Temple's bound with a proved gap for a 2×4 ladder in the Hubbard model

The eight sites have one orbital each, and the 10 bonds are 1–2–3–4, 5–6–7–8, 1–5, 2–6, 3–7 and 4–8. The Hamiltonian is H = −t Σ hᵢⱼ + U Σ nᵢ↑nᵢ↓, where hᵢⱼ = Σσ (c†ᵢσ cⱼσ + h.c.) hops along a bond. Here t = 1 and U = 3, so energies are in units of t.

With four electrons and total spin 0, this finite lattice model has 336 multiplets, with energies E₀ ≤ E₁ ≤ …. We bound E₀ from both sides, using only products of the Hamiltonian with vectors.

Bounds are rounded outwards: lower ones (including Temple's ρ) down, and upper ones (the mean energies) up. Differences and percentages come from the printed numbers.

Temple's inequality says that a state with mean energy m and variance σ² gives E₀ ≥ m − σ²/(ρ − m), provided that m < ρ ≤ E₁. It follows from ⟨(H − E₀)(H − ρ)⟩ ≥ 0. A Ritz value for E₁ is an upper bound, so it can't serve as ρ. But the repulsion is positive, so no level Eⱼ falls as U grows, and at U = 0 all are known. The one-electron levels are ±2.618, ±1.618, ±0.618 and ±0.382. Listing their occupations from the lowest up, the free singlets begin:

level | occupations | energy
E₀ | 22 | −8.472
E₁ | 211 | −7.472
E₂ | 2101 | −7.236
E₃–E₅ | 21001, 121, 202 | −6.472

The free E₁ gives ρ = −7.473, but at U = 3 the best trial state has m = −7.4659363, which is above it. So start from E₃ ≥ −6.473 and raise U in steps, with the start and the steps planned from the numerical low spectrum up to the final U. Eⱼ ≥ x means that at most j levels lie below x, so finding i of them in a window under x leaves at most j − i below the window, there and at all larger U. Residuals verify each value to 10⁻⁴ (<0.01 s in all, without the planning).

U | known | eigenvalues found below that | conclusion
1.4 | E₃ ≥ −6.473 | −6.4808 | E₂ ≥ −6.481
2.2 | E₂ ≥ −6.481 | −6.5007 | E₁ ≥ −6.501

So ρ = −6.501 is valid at U = 3, whereas such a chain from E₂ is estimated to end near −7.25. The trial states are Lanczos vectors grown from the free ground singlet, which has Σ⟨nᵢ↑nᵢ↓⟩ = 8×0.0625 = 0.5000, and so m ≈ −8.472 + 3×0.5000. The tridiagonal matrix begins with −6.97, 0.07, 2.55, 4.59, 2.51 on its diagonal and 1.79, 2.84, 4.95, 4.14 beside it. Lehmann's bound is Temple's for the vector of the same Krylov space that makes it highest. Widths are shares of the 0.494 that m gains in all.

Lanczos steps | m ≥ E₀ | σ² | ρ − m | Temple | width | Lehmann | width
0 | −6.972 | 3.20 | 0.471 | −13.8 | 1382% | −13.8 | 1382%
1 | −7.399 | 0.436 | 0.898 | −7.89 | 99% | −7.83 | 87%
2 | −7.447 | 0.130 | 0.946 | −7.59 | 29% | −7.548 | 20%
3 | −7.461 | 0.0252 | 0.960 | −7.488 | 5.5% | −7.482 | 4.3%
4 | −7.4648 | 0.00643 | 0.9638 | −7.4715 | 1.4% | −7.4696 | 0.97%
6 | −7.46588 | 0.000359 | 0.96488 | −7.46626 | 0.077% | −7.46615 | 0.055%
8 | −7.4659363 | 0.0000144 | 0.9649363 | −7.465952 | 0.0032% | −7.465948 | 0.0024%

Taking E₀ ≈ −7.4659363, after one step the upper bound is off by 0.067 and Temple's by 0.42. The inequality allows the admixed states to sit at ρ, 0.965 above E₀, while their typical excitation energy σ²/(m − E₀) is 0.436/0.067 ≈ 6.5. The numerical E₁ ≈ −6.281 in place of ρ would narrow Temple's last bracket by a factor of 1.23. Temple's last bound is −7.465952, and Lehmann's best gives −7.465948 ≤ E₀ ≤ −7.4659363. This singlet is nondegenerate, with the next at least 0.9649363 higher.